Which occupied and virtual blocks of T1 and T2 matter: 9 electrons in 8 orbitals of the cyanomethyl radical with its C1–H4 and C1–H5 bonds stretched to 2.05 Å

The cyanomethyl radical (C₂H₂N, SMILES [CH2]C#N, with its heavy atoms numbered from the left), with its C1–H4 and C1–H5 bonds stretched from 1.07 to 2.05 Å. Bond lengths in Å: C2–N 1.16. We keep 9 electrons in 8 localized ROHF/cc-pVDZ orbitals of the doublet, and freeze the other 12. Filled in the mean field: 1 = σ(H4–C1–H5), 2 = σ′(H4–C1–H5), 3 = sp(N), 4 = π(C2–N). Half filled: 5 = p(C1) − p(N). Empty: 6 = π*(C2–N), 7 = σ*(C1–H4), 8 = σ*(C1–H5).

H = Σ h_pq E_pq + ½ Σ (pq|rs)(E_pq E_rs − δ_qr E_ps), where E_pq = a_p†a_q + b_p†b_q, and a and b annihilate up and down electrons. Our bounds are for this finite model, defined by these rounded integrals, with h_pq = h_qp, (pq|rs) = (qp|rs) = (rs|pq) and all others zero. Repulsion integrals under 15 were replaced by their mean field. All energies are in millihartree.
h11 = −2845, h22 = −2381, h33 = −3146, h44 = −3017, h55 = −2883, h66 = −2644, h77 = −2344, h88 = −2344, h13 = −6, h17 = −246, h18 = −246, h27 = −318, h28 = 318, h45 = −9, h46 = 132, h56 = −43, h78 = 142
(11|11) = 488, (11|22) = 358, (11|33) = 151, (11|44) = 214, (11|55) = 419, (11|66) = 256, (11|77) = 401, (11|88) = 401, (22|22) = 342, (22|33) = 149, (22|44) = 198, (22|55) = 309, (22|66) = 222, (22|77) = 357, (22|88) = 357, (33|33) = 768, (33|44) = 462, (33|55) = 245, (33|66) = 453, (33|77) = 154, (33|88) = 154, (44|44) = 504, (44|55) = 314, (44|66) = 495, (44|77) = 208, (44|88) = 208, (55|55) = 493, (55|66) = 354, (55|77) = 354, (55|88) = 354, (66|66) = 520, (66|77) = 240, (66|88) = 240, (77|77) = 496, (77|88) = 292, (88|88) = 496
(12|12) = 84, (15|15) = 54, (17|17) = 76, (18|18) = 76, (27|27) = 104, (28|28) = 104, (34|34) = 37, (36|36) = 48, (45|45) = 58, (46|46) = 126, (56|56) = 68, (57|57) = 17, (58|58) = 17, (78|78) = 27
(11|17) = 81, (11|18) = 81, (11|27) = 58, (11|28) = −58, (11|45) = 66, (11|46) = 17, (11|56) = −92, (11|78) = −21, (22|45) = 41, (22|46) = 19, (22|56) = −48, (33|27) = 22, (33|28) = −22, (33|45) = −114, (33|46) = −135, (33|56) = 115, (33|78) = −20, (44|17) = 24, (44|18) = 24, (44|27) = 37, (44|28) = −37, (44|45) = −60, (44|56) = 71, (44|78) = −30, (55|17) = 82, (55|18) = 82, (55|27) = 84, (55|28) = −84, (55|45) = 62, (55|56) = −75, (55|78) = −51, (66|17) = 36, (66|18) = 36, (66|27) = 47, (66|28) = −47, (66|45) = −35, (66|46) = 20, (66|56) = 53, (66|78) = −36, (77|12) = 83, (77|17) = 24, (77|18) = 33, (77|27) = −40, (77|28) = −85, (77|45) = 51, (77|46) = 19, (77|56) = −65, (88|12) = −83, (88|17) = 33, (88|18) = 24, (88|27) = 85, (88|28) = 40, (88|45) = 51, (88|46) = 19, (88|56) = −65
(12|27) = −45, (12|28) = −45, (15|16) = −24, (15|57) = 20, (15|58) = 20, (17|18) = 25, (17|27) = 63, (17|28) = −22, (17|45) = 17, (17|56) = −27, (17|78) = −20, (18|27) = 22, (18|28) = −63, (18|45) = 17, (18|56) = −27, (18|78) = −20, (27|45) = 17, (27|56) = −20, (27|78) = −34, (28|45) = −17, (28|56) = 20, (28|78) = 34, (34|35) = −21, (34|36) = −39, (35|36) = 23, (45|46) = 50, (45|56) = −53, (46|56) = −28

We want the energy E of the lowest doublet to within 10, using only some blocks of the three-index conditions. A block takes each factor from one class of the mean field's orbitals: occupied (o), {1,2,3,4}; singly occupied (s), {5}; virtual (v), {6,7,8}. The variational 2-RDM (two-electron reduced density matrix) lower bound, or bootstrap, is a semidefinite program. Its unknowns are the one- and two-body moments (expectation values), and it minimizes ⟨H⟩ under conditions that the true state meets. The moments that it finds, the minimizer, need not be those of any state. They can be taken real, and averaged over spin rotations and the changes of orbitals' signs that leave H unchanged. For an open shell, averaging over rotations makes the program smaller but the bound weaker. We start with the sum rules ⟨N⟩ = 9, ⟨E_pq N⟩ = 9⟨E_pq⟩ and ⟨S²⟩ = ¾, and with ⟨O†O⟩ ≥ 0 for every O that removes two electrons (the P condition), adds two (Q) or moves one (G). At each step we try further conditions, shortlist them, and from that list keep the cheapest that meets the target, or else the cheapest that gains at least two thirds as much as the best. A new block can be a matrix of its own, or share one with other blocks, which adds the entries between them. If it joins the last matrix that we kept, we count only the rise in cost.

For orbital 1, say, α1 = a1†a1, β1 = b1†b1, α1′ = 1 − α1, n1 = E11, m1 = 2 − n1, q1 = n1 − 1, S1 is its spin, and s1 and d1 project on single and double occupation. A configuration lists the number of electrons in each orbital. The upper bound comes from a truncated configuration-interaction (CI) trial state, here CI with at most three singly occupied orbitals, at −15346.41. Its main configurations, with their weights rounded down, are 22221000 77.2%, 20221020 3.0%, 20221002 3.0%, 11221020 3.0%, 11221002 3.0%, 22211100 1.4%. We build several such states with the help of full CI, which is affordable here, and pick one with a small error. Full CI also guides the search, by showing how much is left to gain. Numbers are computed in floating point unless they are called proved. Proved bounds are rounded outwards. Unproved energies and gains can be off by 1 in their last digit, as we round them so that they add up. Working uses the printed numbers, an expectation value given without working uses the unrounded moments, and a 0 may be a small number rounded.

Step 1. P, Q and G give −15383.51, which leaves a gap of 37.10. We show a few of the moments, rounded, in units of 10⁻³. We mostly pick ones that differ a lot from the trial state's, or that a test below depends on.
moment | meaning | trial state | minimizer
d6 | π*(C2–N) doubly occupied | 18 | 34
s5 | orbital 5 singly occupied | 985 | 933
m4n6 | holes in π(C2–N) times electrons in π*(C2–N) | 90 | 135
S2·S5 | spin correlation of σ′(H4–C1–H5) and orbital 5 | −15 | 44
S5·S6 | spin correlation of orbital 5 and π*(C2–N) | −9 | −33
E65 | an electron from orbital 5 to π*(C2–N) | 39 | 77
E71E82 | electrons from σ(H4–C1–H5) to σ*(C1–H4) and from σ′(H4–C1–H5) to σ*(C1–H5) | −7 | 125
Against the trial state, the minimizer changes the terms of H that move no electrons by +50.0. Among the others, it saves most on moving two electrons from σ(H4–C1–H5) and σ′(H4–C1–H5) to σ*(C1–H4) and σ*(C1–H5) (−11.7), then an electron from orbital 5 to π*(C2–N) (−8.6), then a pair from π(C2–N) to π*(C2–N) (−6.7).

To find the numbered tests, we scan thousands of simple three-index inequalities at the minimizer, and pick a few that it breaks, favouring short ones with a large estimated gain.

Erdahl's T1 condition is ⟨O†O + OO†⟩ ≥ 0 for any sum O of products of three annihilators. The three-body terms cancel.
(1) This tests the spins and occupations of π(C2–N), orbital 5 and π*(C2–N) with the T1 operators u = a4a5b6 and v = a4b5a6, writing (u,v) for ⟨u†v + vu†⟩.
(u,u) = ⟨α4α5β6 + α4′α5′β6′⟩ = ⟨α4′ − α4′α5 − α4′β6 + α5β6⟩ = 46 − 38 − 34 + 27 = 1
(v,v) = ⟨α4β5α6 + α4′β5′α6′⟩ = ⟨α4′ − α4′β5 − α4′α6 + β5α6⟩ = 46 − 21 − 33 + 27 = 19
(u,v) = ⟨−a5†b6†b5a6⟩ = −22
For O = u + v, (O,O) = 1 + 19 + 2(−22) = −24, which is impossible. The trial state gives 3.5.

T2 is like T1, but for products of a creator followed by two annihilators.
(2) This tests a diagonal element of T2 on orbital 5 and π*(C2–N), with u = b6†a5a6.
(u,u) = ⟨α5α6β6′ + α5′α6′β6⟩ = ⟨β6 + α5α6 − α5β6 − α6β6⟩ = 38 + 5 − 27 − 34 = −18, which is impossible. The trial state gives 5.7.

A condition's cost is its number of Lagrange multipliers: one for an equation or inequality, and r(r + 1)/2 for each spin block with r rows, which makes 6304 for P, Q and G. Its least eigenvalue is that of its matrix at the current minimizer, in the moments' units, with a row for each distinct product of operators. Its gain is the rise in the bound when we add it and solve again.
condition | cost | least eigenvalue | gain
T1 on ooo | 220 | 802 | 0.00
T1 on oos | 157 | 340 | 0.00
T1 on oov | 1347 | −8.6 | 0.27
T1 on oss | 10 | −5.3 | 0.02
T1 on osv | 378 | −34 | 4.20
T1 on ovv | 744 | −16 | 1.61
T1 on ssv | 6 | 49 | 0.00
T1 on svv | 51 | 411 | 0.00
T1 on vvv | 37 | 726 | 0.00
T2 on o†oo | 2380 | −2.0 | 0.01
T2 on o†os | 664 | −36 | 0.70
T2 on o†ov | 5832 | −11 | 0.81
T2 on o†ss | 10 | 52 | 0.00
T2 on o†sv | 378 | 403 | 0.00
T2 on o†vv | 744 | 736 | 0.00
T2 on s†oo | 157 | 413 | 0.00
T2 on s†os | 46 | 407 | 0.00
T2 on s†ov | 378 | −16 | 0.40
T2 on s†ss | 1 | 480 | 0.00
T2 on s†sv | 27 | 428 | 0.00
T2 on s†vv | 51 | 350 | 0.00
T2 on v†oo | 1347 | 771 | 0.00
T2 on v†os | 378 | 344 | 0.00
T2 on v†ov | 3294 | −13 | 0.96
T2 on v†ss | 6 | −7.2 | 0.03
T2 on v†sv | 216 | −22 | 2.02
T2 on v†vv | 423 | −10 | 0.32
We keep T1 on osv, and the gap falls to 32.90.

Step 2.
moment | meaning | trial state | minimizer
m1m4 | holes in σ(H4–C1–H5) times holes in π(C2–N) | 8 | 96
m1n6 | holes in σ(H4–C1–H5) times electrons in π*(C2–N) | 9 | 96
m2q5 | holes in σ′(H4–C1–H5) times excess electrons in orbital 5 | 1 | 65
E87 | an electron from σ*(C1–H4) to σ*(C1–H5) | 49 | 79
E71E82 | electrons from σ(H4–C1–H5) to σ*(C1–H4) and from σ′(H4–C1–H5) to σ*(C1–H5) | −7 | 125

(3) This tests a diagonal element of T1 on σ′(H4–C1–H5) and orbital 5, with u = a2a5b5.
(u,u) = ⟨α2α5β5 + α2′α5′β5′⟩ = ⟨α2′ − α2′α5 − α2′β5 + α5β5⟩ = 120 − 74 − 79 + 11 = −22, which is impossible. The trial state gives 11.2.

(4) This tests the amplitude for moving an electron from σ*(C1–H4) to σ*(C1–H5) with the T2 operators u = b7†a7a8, v = b8†a7a8 and w = b2†a2a8.
(u,u) = ⟨α7β7′α8 + α7′β7α8′⟩ = ⟨β7 − α7β7 + α7α8 − β7α8⟩ = 113 − 96 + 16 − 16 = 17
(v,v) = ⟨α7α8β8′ + α7′α8′β8⟩ = ⟨β8 + α7α8 − α7β8 − α8β8⟩ = 113 + 16 − 16 − 96 = 17
(w,w) = ⟨α2β2′α8 + α2′β2α8′⟩ = ⟨α2′ − α2′β2′ − α2′α8 + β2′α8⟩ = 120 − 90 − 70 + 66 = 26
(u,v) = ⟨b8†b7 − b8†b7α7 − b8†b7α8⟩ = 40 − 6 − 6 = 28
(u,w) = ⟨−a2†b7†b2a7⟩ = −4
(v,w) = ⟨−a2†b8†b2a7⟩ = 14
For O = 2u − 2v + w, (O,O) = 4(17) + 4(17) + 26 − 8(28) + 4(−4) − 4(14) = −134, which is impossible. The trial state gives 58.

From here on we list a block on its own only if its least eigenvalue is negative, and among the six lowest for single blocks. We try only a few shared matrices: up to five that add a block to the last matrix that we kept and, from step 3, up to two that pair new blocks of the other type, T1 or T2. Where there are more to choose from, we compare their least eigenvalues, and favour low ones. We solve with 31 conditions, and list 11.
condition | cost | least eigenvalue | gain
T1 on oss | 10 | −21 | 0.15
T1 on ovv | 744 | −17 | 1.12
T2 on o†ov | 5832 | −13 | 0.59
T2 on v†ov | 3294 | −17 | 0.69
T2 on v†ss | 6 | −11 | 0.08
T2 on v†vv | 423 | −11 | 0.31
T1 on osv and oos in one matrix | 613 | −23 | 1.31
T1 on osv and oov in one matrix | 2715 | −11 | 2.11
T1 on osv and oss in one matrix | 106 | −24 | 0.47
T1 on osv and ovv in one matrix | 1752 | −17 | 2.02
T1 on osv and svv in one matrix | 303 | −15 | 2.01
We keep T1 on osv and svv in one matrix, and the gap falls to 30.89.

Step 3.
moment | meaning | trial state | minimizer
d6 | π*(C2–N) doubly occupied | 18 | 29
m4n7 | holes in π(C2–N) times electrons in σ*(C1–H4) | 10 | 87
m4n8 | holes in π(C2–N) times electrons in σ*(C1–H5) | 10 | 87
E61E15 | electrons from σ(H4–C1–H5) to π*(C2–N) and from orbital 5 to σ(H4–C1–H5) | 4 | 34
E71E82 | electrons from σ(H4–C1–H5) to σ*(C1–H4) and from σ′(H4–C1–H5) to σ*(C1–H5) | −7 | 134

(5) This tests the amplitude for moving an electron from orbital 5 to π*(C2–N) with the T2 operators u = b6†a5a6, v = b1†a1a6 and w = b1†a1a5.
(u,u) = ⟨α5α6β6′ + α5′α6′β6⟩ = ⟨β6 + α5α6 − α5β6 − α6β6⟩ = 37 + 10 − 24 − 29 = −6, which is already impossible
(v,v) = ⟨α1β1′α6 + α1′β1α6′⟩ = ⟨α1′ − α1′β1′ − α1′α6 + β1′α6⟩ = 79 − 52 − 20 + 20 = 27
(w,w) = ⟨α1β1′α5 + α1′β1α5′⟩ = ⟨α1′ − α1′β1′ − α1′α5 + β1′α5⟩ = 79 − 52 − 45 + 39 = 21
(u,v) = ⟨−a1†b6†b1a5⟩ = −13
(u,w) = ⟨a1†b6†b1a6⟩ = 0
(v,w) = ⟨−a6†a5α1′ + a6†a5β1′⟩ = −4 + (−8) = −12
For O = 5u + 2v + w, (O,O) = 25(−6) + 4(27) + 21 + 20(−13) + 10(0) + 4(−12) = −329, which is impossible. The trial state gives 339.

We solve with 32 conditions, and list 13.
condition | cost | least eigenvalue | gain
T1 on oov | 1347 | −8.5 | 0.55
T1 on oss | 10 | −24 | 0.51
T1 on ovv | 744 | −9.1 | 0.69
T2 on o†ov | 5832 | −7.6 | 0.28
T2 on v†ov | 3294 | −13 | 0.59
T2 on v†vv | 423 | −12 | 0.27
T1 on osv, svv and oos in one matrix | 775 | −22 | 1.58
T1 on osv, svv and oov in one matrix | 3201 | −13 | 2.98
T1 on osv, svv and oss in one matrix | 142 | −29 | 0.91
T1 on osv, svv and ovv in one matrix | 2112 | −14 | 3.40
T1 on osv, svv and ssv in one matrix | 105 | −3.9 | 0.30
T2 on o†ov and v†vv in one matrix | 9279 | −19 | 1.66
T2 on o†oo and v†ov in one matrix | 11146 | −18 | 1.00
The last addition has raised the gain of T1 on oss from 0.15 to 0.51. We keep T1 on osv, svv and ovv in one matrix, and the gap falls to 27.49.

Step 4.
moment | meaning | trial state | minimizer
d6 | π*(C2–N) doubly occupied | 18 | 27
m4n7 | holes in π(C2–N) times electrons in σ*(C1–H4) | 10 | 72
m4n8 | holes in π(C2–N) times electrons in σ*(C1–H5) | 10 | 72
S5·S6 | spin correlation of orbital 5 and π*(C2–N) | −9 | −18
E71E82 | electrons from σ(H4–C1–H5) to σ*(C1–H4) and from σ′(H4–C1–H5) to σ*(C1–H5) | −7 | 123
Against the trial state, the minimizer changes the terms of H that move no electrons by +32.0. Among the others, it saves most on moving two electrons from σ(H4–C1–H5) and σ′(H4–C1–H5) to σ*(C1–H4) and σ*(C1–H5) (−11.4), then a pair from π(C2–N) to π*(C2–N) (−6.0), then an electron from σ′(H4–C1–H5) to σ*(C1–H4) (−5.4).

(6) This tests the amplitude for moving an electron from π(C2–N) to π*(C2–N) with the T2 operators u = b6†a5a6, v = b1†a1a6 and w = b6†a4a5.
(u,u) = ⟨α5α6β6′ + α5′α6′β6⟩ = ⟨β6 + α5α6 − α5β6 − α6β6⟩ = 35 + 11 − 23 − 27 = −4, which is already impossible
(v,v) = ⟨α1β1′α6 + α1′β1α6′⟩ = ⟨α1′ − α1′β1′ − α1′α6 + β1′α6⟩ = 76 − 45 − 18 + 15 = 28
(w,w) = ⟨α4α5β6′ + α4′α5′β6⟩ = ⟨α5 − α4′α5 + α4′β6 − α5β6⟩ = 496 − 28 + 32 − 23 = 477
(u,v) = ⟨−a1†b6†b1a5⟩ = −8
(u,w) = ⟨−a6†a4α5 + a6†a4β6⟩ = −(−30) + (−2) = 28
(v,w) = 0
For O = 12u + 3v − w, (O,O) = 144(−4) + 9(28) + 477 + 72(−8) − 24(28) − 6(0) = −1095, which is impossible. The trial state gives 985.

We solve with 31 conditions, and list 13.
condition | cost | least eigenvalue | gain
T1 on oov | 1347 | −7.2 | 0.43
T2 on o†oo | 2380 | −3.0 | 0.00
T2 on o†ov | 5832 | −6.0 | 0.03
T2 on v†ov | 3294 | −7.0 | 0.20
T2 on v†sv | 216 | −3.8 | 0.13
T2 on v†vv | 423 | −6.2 | 0.10
T1 on osv, svv, ovv and ooo in one matrix | 1708 | −15 | 1.68
T1 on osv, svv, ovv and oos in one matrix | 1423 | −20 | 1.86
T1 on osv, svv, ovv and oov in one matrix | 5145 | −19 | 4.94
T1 on osv, svv, ovv and oss in one matrix | 286 | −7.7 | 0.36
T1 on osv, svv, ovv and vvv in one matrix | 616 | −4.5 | 0.48
T2 on o†ov and s†os in one matrix | 6838 | −16 | 0.84
T2 on o†ov and v†vv in one matrix | 9279 | −13 | 0.73
We keep T1 on osv, svv, ovv and oov in one matrix, and the gap falls to 22.55.

Step 5.
moment | meaning | trial state | minimizer
m2 | holes in σ′(H4–C1–H5) | 216 | 262
q5 | excess electrons in orbital 5 | 9 | −2
m2q5 | holes in σ′(H4–C1–H5) times excess electrons in orbital 5 | 1 | 38
S1·S5 | spin correlation of σ(H4–C1–H5) and orbital 5 | 10 | −7
E71E82 | electrons from σ(H4–C1–H5) to σ*(C1–H4) and from σ′(H4–C1–H5) to σ*(C1–H5) | −7 | 128

(7) This tests the amplitude for moving an electron from π(C2–N) to orbital 5 with the T1 operators u = a2a5b5, v = a2a4b5 and w = a2b4a5.
(u,u) = ⟨α2α5β5 + α2′α5′β5′⟩ = ⟨α2′ − α2′α5 − α2′β5 + α5β5⟩ = 131 − 77 − 73 + 13 = −6, which is already impossible
(v,v) = ⟨α2α4β5 + α2′α4′β5′⟩ = ⟨β5 + α2′α4′ − α2′β5 − α4′β5⟩ = 499 + 16 − 73 − 19 = 423
(w,w) = ⟨α2β4α5 + α2′β4′α5′⟩ = ⟨α5 + α2′β4′ − α2′α5 − β4′α5⟩ = 499 + 13 − 77 − 19 = 416
(u,v) = ⟨−a5†a4α2′ + a5†a4β5⟩ = −5 + 48 = 43
(u,w) = ⟨b5†b4α2′ − b5†b4α5⟩ = 5 − 48 = −43
(v,w) = ⟨−a4†b5†b4a5⟩ = −5
For O = 10u − v + w, (O,O) = 100(−6) + 423 + 416 − 20(43) + 20(−43) − 2(−5) = −1471, which is impossible. The trial state gives 528.

We solve with 30 conditions, and list 11.
condition | cost | least eigenvalue | gain
T1 on oss | 10 | −5.6 | 0.04
T2 on o†oo | 2380 | −0.79 | 0.01
T2 on o†ov | 5832 | −0.35 | 0.01
T2 on v†ov | 3294 | −0.18 | 0.00
T1 on osv, svv, ovv, oov and ooo in one matrix | 2740 | −16 | 2.72
T1 on osv, svv, ovv, oov and oos in one matrix | 2299 | −16 | 1.80
T1 on osv, svv, ovv, oov and oss in one matrix | 478 | −16 | 1.47
T1 on osv, svv, ovv, oov and ssv in one matrix | 357 | −5.6 | 0.32
T1 on osv, svv, ovv, oov and vvv in one matrix | 1018 | −4.4 | 0.92
T2 on o†ov and s†os in one matrix | 6838 | −12 | 0.92
T2 on o†ov and v†vv in one matrix | 9279 | −4.9 | 0.14
We keep T1 on osv, svv, ovv, oov and ooo in one matrix, and the gap falls to 19.83.

Step 6.
moment | meaning | trial state | minimizer
d6 | π*(C2–N) doubly occupied | 18 | 25
m2 | holes in σ′(H4–C1–H5) | 216 | 247
S1·S5 | spin correlation of σ(H4–C1–H5) and orbital 5 | 10 | 0
S5·S6 | spin correlation of orbital 5 and π*(C2–N) | −9 | −16
E71E82 | electrons from σ(H4–C1–H5) to σ*(C1–H4) and from σ′(H4–C1–H5) to σ*(C1–H5) | −7 | 125

(8) This tests the amplitude for moving an electron from π(C2–N) to π*(C2–N) with the T2 operators u = b6†a5a6, v = b2†a2a6 and w = b6†a4a5.
(u,u) = ⟨α5α6β6′ + α5′α6′β6⟩ = ⟨β6 + α5α6 − α5β6 − α6β6⟩ = 36 + 10 − 21 − 25 = 0
(v,v) = ⟨α2β2′α6 + α2′β2α6′⟩ = ⟨α2′ − α2′β2′ − α2′α6 + β2′α6⟩ = 124 − 81 − 4 + 7 = 46
(w,w) = ⟨α4α5β6′ + α4′α5′β6⟩ = ⟨α5 − α4′α5 + α4′β6 − α5β6⟩ = 502 − 23 + 30 − 21 = 488
(u,v) = ⟨−a2†b6†b2a5⟩ = 9
(u,w) = ⟨−a6†a4α5 + a6†a4β6⟩ = −(−30) + (−1) = 29
(v,w) = 0
For O = 13u − 2v − w, (O,O) = 169(0) + 4(46) + 488 − 52(9) − 26(29) + 4(0) = −550, which is impossible. The trial state gives 922.

We solve with 28 conditions, and list 10.
condition | cost | least eigenvalue | gain
T2 on o†oo | 2380 | −0.69 | 0.01
T2 on o†os | 664 | 0 | 0.00
T2 on o†ov | 5832 | −0.24 | 0.00
T2 on v†ov | 3294 | −1.5 | 0.01
T1 on osv, svv, ovv, oov, ooo and oos in one matrix | 2643 | −19 | 2.27
T1 on osv, svv, ovv, oov, ooo and oss in one matrix | 558 | −9.6 | 1.15
T1 on osv, svv, ovv, oov, ooo and ssv in one matrix | 417 | −8.6 | 0.44
T1 on osv, svv, ovv, oov, ooo and vvv in one matrix | 1182 | −2.7 | 0.72
T2 on o†ov and s†os in one matrix | 6838 | −6.4 | 0.42
T2 on o†ov and v†ov in one matrix | 17766 | −3.9 | 0.12
We keep T1 on osv, svv, ovv, oov, ooo and oos in one matrix, and the gap falls to 17.56.

Step 7.
moment | meaning | trial state | minimizer
m2 | holes in σ′(H4–C1–H5) | 216 | 257
m4n7 | holes in π(C2–N) times electrons in σ*(C1–H4) | 10 | 45
S1·S5 | spin correlation of σ(H4–C1–H5) and orbital 5 | 10 | 0
E64² | a pair from π(C2–N) to π*(C2–N) | −247 | −281
E71E82 | electrons from σ(H4–C1–H5) to σ*(C1–H4) and from σ′(H4–C1–H5) to σ*(C1–H5) | −7 | 131
Against the trial state, the minimizer changes the terms of H that move no electrons by +21.4. Among the others, it saves most on moving two electrons from σ(H4–C1–H5) and σ′(H4–C1–H5) to σ*(C1–H4) and σ*(C1–H5) (−12.1), then a pair from π(C2–N) to π*(C2–N) (−4.3), then an electron from orbital 5 to π*(C2–N) (−4.3).

We solve with 26 conditions, and list 9.
condition | cost | least eigenvalue | gain
T2 on o†oo | 2380 | −0.93 | 0.02
T2 on o†os | 664 | −0.59 | 0.00
T2 on o†ov | 5832 | −0.19 | 0.01
T2 on v†ov | 3294 | 0 | 0.00
T1 on osv, svv, ovv, oov, ooo, oos and oss in one matrix | 622 | −14 | 1.19
T1 on osv, svv, ovv, oov, ooo, oos and ssv in one matrix | 465 | −9.3 | 0.76
T1 on osv, svv, ovv, oov, ooo, oos and vvv in one matrix | 1316 | −6.2 | 0.68
T2 on o†ov and s†os in one matrix | 6838 | −4.6 | 0.17
T2 on o†ov and v†ov in one matrix | 17766 | −2.0 | 0.02
We keep T1 on osv, svv, ovv, oov, ooo, oos and oss in one matrix, and the gap falls to 16.37.

We stop here, at our limit of seven steps.

T2′ extends T2 by letting each of its two squares add its own single annihilators, on any of the same orbitals, to O.
These seven additions cost 13943, and fall short of the target. For comparison, P, Q and G would leave 15.03 with all of T1 at a cost of 15792, or 7.33 with all of T2′ at a cost of 164856.

For the member of the multiplet with Sz = S, which S₊ annihilates, instead of the average over rotations, P, Q and G alone would cost 18200 and leave an energy gap of 22.68.

For the conditions that we kept, the Lagrange multipliers write H as a constant plus terms with nonnegative expectation values (a sum-of-squares certificate, too long to print). Rounding them and the trial state, checking in exact arithmetic and rounding the result outwards proves −15362.79 ≤ E ≤ −15346.41.
Evaluating the certificate in the trial state shows where the remaining gap is, rounded so as to add up: 0.12 in P, 1.46 in Q, 7.36 in G and 7.43 in T1 on osv, svv, ovv, oov, ooo, oos and oss in one matrix. Full CI gives −15351.19, so 4.78 of the gap is the trial state's own error.